Quantum bond vibrations in a C₁₂H₈²⁻ skeleton with one four-membered ring and two five-membered rings

In a Su–Schrieffer–Heeger model without Coulomb terms, 14 π electrons in all, each of spin ½, move on 12 carbon atoms, bonded along 1–2–3–4–5–6–7–3, 1–4, 6–8–9–10–11–12–8. The one-electron matrix h has −t on each of the 14 bonds, and each t is the coordinate of its own untruncated oscillator, with the potential (t − 1)²/κ and the quantum ω. In units of an unstrained bond's hopping, κ = 0.5 and ω = 0.2. Enclose the ground energy E, counted from the free oscillators' zero-point energy.

Bounds are rounded outwards (lower ones down, upper ones up), and both terms of a bond's energy are rounded so as to lower it. The tables' gaps come from the printed numbers.

At t = 1, det(x + h) = (x² + x − 1)(x³ + 2x² − x − 1)(x⁷ − 3x⁶ − 5x⁵ + 19x⁴ − 25x² + 10x + 1). The occupied Hückel levels are −2.460, −2.089, −1.394, −0.802, −0.618, −0.595, 0.083, which give −15.750. A Lewis structure that doubles 1–2, 3–7, 4–5, 6–8, 9–10, at t = 1.5, gives E ≤ −5·2.5 = −12.5.

At any geometry the electrons' energy is at least −tr|X| + 2μ, with X = h − μ, and tr|X| ≤ tr(A + XA⁻¹X)/2 for every matrix A > 0. That is quadratic in the t's, so H lies above a set of softened harmonic oscillators. For μ = 0 and a diagonal A, each atom adds −A/2. A bond gains −ct², with c the mean of 1/A on its two atoms, and its ground energy is −c/(1 − κc) + (ω/2)(√(1 − κc) − 1).
A = 2, as in McClelland's bound, gives E ≥ −12·1 − 14(0.6667 + 0.0134) = −21.5214. Better, take A = 1.9 on the eight atoms with two bonds and 2.3 on the four atoms with three bonds:
four bonds of type 2–2: c = 10/19, 1 − κc = 14/19, energy −0.7143 − 0.0142
eight bonds of type 2–3: c = 210/437, 1 − κc = 332/437, energy −0.6326 − 0.0129
two bonds of type 3–3: c = 10/23, 1 − κc = 18/23, energy −0.5556 − 0.0116
So E ≥ −(8·1.9 + 4·2.3)/2 − 4·0.7285 − 8·0.6455 − 2·0.5672 = −21.4124.

From above, relaxing the bonds to t = 1 + κp, with p the bond order, moves the levels to −3.11, −2.69, −1.79, −0.99, −0.86, −0.82, −0.07, at an elastic cost of 2.473. From the unrounded levels, that determinant gives E ≤ −18.195, and mixing in states with one phonon and one electron–hole pair gives E ≤ −18.262 (30 ms). The unrounded levels' HOMO–LUMO gap goes from 0.472 to 1.006. The tables give upper minus lower bound relative to the upper bound's gain over Hückel, here 2.512. The choice A = |X|, with μ at the Fermi level, makes the inequality exact at one geometry. At the relaxed one its diagonal is 1.57, 1.57, 1.92, 1.92, 1.71, 2.01, 1.71, 2.05, 1.75, 1.79, 1.79, 1.75. The first two rows are worked above, and each later bound is a separate certificate with a full matrix A.
A | E ≥ | gap
a number | −21.5214 | 130%
by number of bonds | −21.4124 | 125%
|X| with every t ≈ 1.28 | no bound: the oscillators are unstable | undefined
|X| at the relaxed geometry | −18.514 | 10%
optimized (40 ms) | −18.504 | 9.6%

At the relaxed geometry the comparison potential touches the true one and is convex, so for classical nuclei that geometry is the global minimum (to 10⁻⁶ in energy). The optimized A leaves frequencies of 0.55, 0.70, 0.73, 0.75, 0.76, 0.78, 0.80, 0.80, 0.82, 0.84, 0.84, 0.86, 0.88, 0.89 times ω. Against the determinant it loses 0.309, 2.8% of that in the potential's minimum and 97.2% in zero-point energy, while the phonon admixture gains 0.067. Uncertified:
bonds | Hückel p | relaxed t | mean t in the lower bound
1–2 | 0.87 | 1.46 | 1.43
1–4, 2–3 | 0.24 | 1.09 | 1.11
3–4 | 0.54 | 1.28 | 1.26
3–7, 4–5 | 0.66 | 1.34 | 1.33
5–6, 6–7 | 0.58 | 1.30 | 1.29
6–8 | 0.36 | 1.16 | 1.17
8–9, 8–12 | 0.61 | 1.31 | 1.30
9–10, 11–12 | 0.64 | 1.32 | 1.32
10–11 | 0.65 | 1.32 | 1.32

one change | range of relaxed t | E ≥, relaxed A | E ≥, optimized A | E ≤ | gap
ω = 0.03 | as above | −18.243 | −18.243 | −18.206 | 1.5%
ω = 0.3 | as above | −18.673 | −18.652 | −18.292 | 14%
ω = 0.5 | as above | −18.992 | −18.938 | −18.344 | 23%
ω = 1 | as above | −19.788 | −19.602 | −18.447 | 43%
κ = 0.1 | 1.02 to 1.09 | −16.318 | −16.316 | −16.251 | 13%
κ = 0.2 | 1.04 to 1.18 | −16.875 | −16.871 | −16.753 | 12%
κ = 0.3 | 1.06 to 1.27 | −17.426 | −17.419 | −17.255 | 11%
κ = 1.2 | 1.16 to 2.15 | −22.269 | −22.247 | −21.810 | 7.2%
κ = 1.5 | 1.17 to 2.45 | unstable | −23.842 | −23.339 | 6.6%